Anticommutation bounds for the Kitaev model in a field on a trivalent cage of 2 triangles, 3 quadrilaterals, 2 pentagons, 1 hexagon and 2 heptagons

With Pauli matrices X, Y, Z on 16 sites, H is the sum of
−3XᵢXⱼ on i–j = 1–2, 3–4, 5–6, 7–8, 9–10, 11–12, 13–14, 15–16
−2YᵢYⱼ on i–j = 1–12, 2–3, 4–5, 6–7, 8–14, 9–16, 10–11, 13–15
−2ZᵢZⱼ on i–j = 1–4, 2–7, 3–6, 5–11, 8–9, 10–16, 12–13, 14–15
−2Zᵢ on every site
Bound its lowest eigenvalue E₀.

Bounds, including those on the stars' eigenvalues, are rounded outwards (lower ones down, upper ones up). Percentages come from the printed bounds.

The 40 terms alone give E₀ ≥ −8×3 − 32×2 = −88. If strings P anticommute in pairs, (Σ cP)² = Σ c². Split H into such groups, and add up their minima:
  −3X₁X₂ − 2Y₁Y₁₂ − 2Z₁ ≥ −√17
  −3X₃X₄ − 2Y₂Y₃ − 2Z₃Z₆ ≥ −√17
  −3X₅X₆ − 2Y₄Y₅ − 2Z₅Z₁₁ ≥ −√17
  −3X₇X₈ − 2Y₆Y₇ − 2Z₂Z₇ ≥ −√17
  −3X₉X₁₀ − 2Y₉Y₁₆ − 2Z₉ ≥ −√17
  −3X₁₁X₁₂ − 2Y₁₀Y₁₁ − 2Z₁₁ ≥ −√17
  −3X₁₃X₁₄ − 2Y₈Y₁₄ − 2Z₁₄Z₁₅ ≥ −√17
  −3X₁₅X₁₆ − 2Y₁₃Y₁₅ − 2Z₁₅ ≥ −√17
  the 16 terms left, one by one, ≥ −32
So E₀ ≥ −8×√17 − 16×2 ≥ −64.985.

Halving some terms between two groups does better:
  −1.5X₁X₂ − Y₁Y₁₂ − 2Z₁ ≥ −√7.25
  −1.5X₁X₂ − Y₂Y₃ − 2Z₂ ≥ −√7.25
  −1.5X₃X₄ − Y₂Y₃ − 2Z₃ ≥ −√7.25
  −1.5X₃X₄ − Y₄Y₅ − 2Z₁Z₄ ≥ −√7.25
  −1.5X₅X₆ − Y₄Y₅ − 2Z₅ ≥ −√7.25
  −1.5X₅X₆ − Y₆Y₇ − 2Z₃Z₆ ≥ −√7.25
  −1.5X₇X₈ − Y₆Y₇ − 2Z₂Z₇ ≥ −√7.25
  −1.5X₇X₈ − Y₈Y₁₄ − 2Z₈ ≥ −√7.25
  −1.5X₉X₁₀ − Y₉Y₁₆ − 2Z₉ ≥ −√7.25
  −1.5X₉X₁₀ − Y₁₀Y₁₁ − 2Z₁₀ ≥ −√7.25
  −1.5X₁₁X₁₂ − Y₁Y₁₂ − 2Z₁₂ ≥ −√7.25
  −1.5X₁₁X₁₂ − Y₁₀Y₁₁ − 2Z₁₁ ≥ −√7.25
  −1.5X₁₃X₁₄ − Y₈Y₁₄ − 2Z₁₄Z₁₅ ≥ −√7.25
  −1.5X₁₃X₁₄ − Y₁₃Y₁₅ − 2Z₁₂Z₁₃ ≥ −√7.25
  −1.5X₁₅X₁₆ − Y₉Y₁₆ − 2Z₁₆ ≥ −√7.25
  −1.5X₁₅X₁₆ − Y₁₃Y₁₅ − 2Z₁₅ ≥ −√7.25
  the 8 terms left, one by one, ≥ −16
So E₀ ≥ −16×√7.25 − 8×2 ≥ −59.082.

Or split H into stars, each with the field on a site and half of each of its bonds. Their lowest eigenvalues are at least −3.501 for {1…16}, so E₀ ≥ −56.016.

From above, take a stabilizer state with Z₁ = Z₂ = Z₃ = Z₄ = Z₅ = Z₆ = Z₇ = Z₈ = Z₉ = Z₁₀ = Z₁₁ = Z₁₂ = Z₁₃ = Z₁₄ = Z₁₅ = Z₁₆ = +1. Then Z₁Z₄ = Z₁·Z₄ = +1, Z₂Z₇ = Z₂·Z₇ = +1, Z₃Z₆ = Z₃·Z₆ = +1, Z₅Z₁₁ = Z₅·Z₁₁ = +1, Z₈Z₉ = Z₈·Z₉ = +1, Z₁₀Z₁₆ = Z₁₀·Z₁₆ = +1, Z₁₂Z₁₃ = Z₁₂·Z₁₃ = +1 and Z₁₄Z₁₅ = Z₁₄·Z₁₅ = +1. The other 16 terms average 0, as each anticommutes with one of these (X₁X₂ with Z₁, X₃X₄ with Z₃, X₅X₆ with Z₅, X₇X₈ with Z₇, X₉X₁₀ with Z₉, X₁₁X₁₂ with Z₁₁, X₁₃X₁₄ with Z₁₃, X₁₅X₁₆ with Z₁₅, …). So E₀ ≤ −24×2 = −48.

A Lanczos vector on 65,536 states certifies E₀ ≤ −54.24651. Relative to that upper bound, the groups are 8.9% off, the stars 3.3% and the stabilizer state 12%. A moment bound minimizes ⟨H⟩ requiring only ⟨O†O⟩ ≥ 0, for O in the span of 1 and:
  the 48 single Paulis (376 moments after symmetry): E₀ ≥ −59.951, 11% off
  the 40 terms, knowing only which anticommute (Lovász): E₀ ≥ −56.001, 3.2% off
  the terms, with their true products (716 moments, 0.2 s): E₀ ≥ −54.723, 0.88% off

Uncertified means of each type of term:
term | Lovász | last relaxation | a ground state
XX | 0.429 | 0.374 | 0.350
YY | 0.286 | 0.249 | 0.225
ZZ | 0.857 | 0.838 | 0.827
Z | 0.857 | 0.886 | 0.907